A conformal image of the disc, of degree 5

The region is the image of |z| < 1 under f = z + z²/2 + z³/12 + z⁴/16 + z⁵/20. Bound the lowest eigenvalue λ of the continuum −∇² with a hard wall.

Bounds are rounded outwards (lower ones down, upper ones up). Gaps and percentages come from the printed bounds.

Here f′ = 1 + z + z²/4 + z³/4 + z⁴/4. As (1 − z)f′ = 1 − 3z²/4 − z⁵/4 has a positive real part, f is close-to-convex and so one-to-one (Kaplan). Pulled back to the disc, with z = r exp(iθ), the problem is −∇²ψ = λ|f′|²ψ. The area is π(1 + 1/2 + 1/48 + 1/64 + 1/80) ≤ 1.54896π, so with j = 2.4048255…, Faber–Krahn gives λ ≥ j²/1.54896 ≥ 3.733. The trial state 1 − r² gives λ ≤ 1/(1/6 + 1/24 + 1/960 + 1/1920 + 1/3360) ≤ 4.758. The torsion function solves −∇²w₁ = |f′|² term by term:

source | term of w₁ | ∫source×w₁/π
1 | (1 − r²)/4 | 65/384
r² | (1 − r⁴)/16 | 0.05836
r⁴/16 | (1 − r⁶)/576 | 0.00186
r⁶/16 | (1 − r⁸)/1024 | 0.00113
r⁸/16 | (1 − r¹⁰)/1600 | 0.00076
2r × cos θ | (r − r³)/4 × cos θ | 37/768
r³/2 × cos θ | (r − r⁵)/48 × cos θ | 0.00609
r⁵/8 × cos θ | (r − r⁷)/384 × cos θ | 0.00092
r⁷/8 × cos θ | (r − r⁹)/640 × cos θ | 0.00062
r²/2 × cos 2θ | (r² − r⁴)/24 × cos 2θ | 0.00148
r⁴/2 × cos 2θ | (r² − r⁶)/64 × cos 2θ | 0.00090
r⁶/8 × cos 2θ | (r² − r⁸)/480 × cos 2θ | 0.00015
r³/2 × cos 3θ | (r³ − r⁵)/32 × cos 3θ | 1/1536
r⁵/2 × cos 3θ | (r³ − r⁷)/80 × cos 3θ | 0.00044
r⁴/2 × cos 4θ | (r⁴ − r⁶)/40 × cos 4θ | 1/4800

The last column adds up to m₁ ≤ 0.29102. The disc with the same torsional rigidity πm₁ has a lower level (Kohler-Jobin), so λ ≥ j²/√(8m₁) ≥ 3.7901. Iterate −∇²wₙ₊₁ = |f′|²wₙ exactly, with mₙ = ∫|f′|²wₙ/π and m₀ = area/π. Then wₙ has the energy m₂ₙ₋₁/m₂ₙ, an upper bound, and the variance m₂ₙ₋₂/m₂ₙ − (m₂ₙ₋₁/m₂ₙ)². From below, Payne–Rayner's (∫ψ)² ≥ (4π/λ)∫ψ² gives λ²ⁿ⁺¹ ≥ 4/m₂ₙ, and Temple can use λ₂ ≥ 7.46, twice Faber–Krahn's bound (Krahn–Szegő).

n | m₂ₙ₋₁ | m₂ₙ | variance | Payne–Rayner | Temple | upper | Temple's gap/upper | time so far
1 | 0.291013 | 0.0733423 | 5.376 | 3.7922 | 2.428 | 3.968 | 39% | 3 ms
2 | 0.0190890 | 0.00499470 | 0.077 | 3.8081 | 3.800 | 3.822 | 0.58% | 10 ms
3 | 0.00130815 | 0.000342677 | 0.0027 | 3.8108 | 3.81670 | 3.81745 | 0.020% | 50 ms

The best mixtures of the first two, three and four iterates put λ in [3.807, 3.818], [3.817245, 3.817274] and [3.817271, 3.817272]. Against the last upper bound, Faber–Krahn is 2.2% too low, and Kohler-Jobin 0.71%.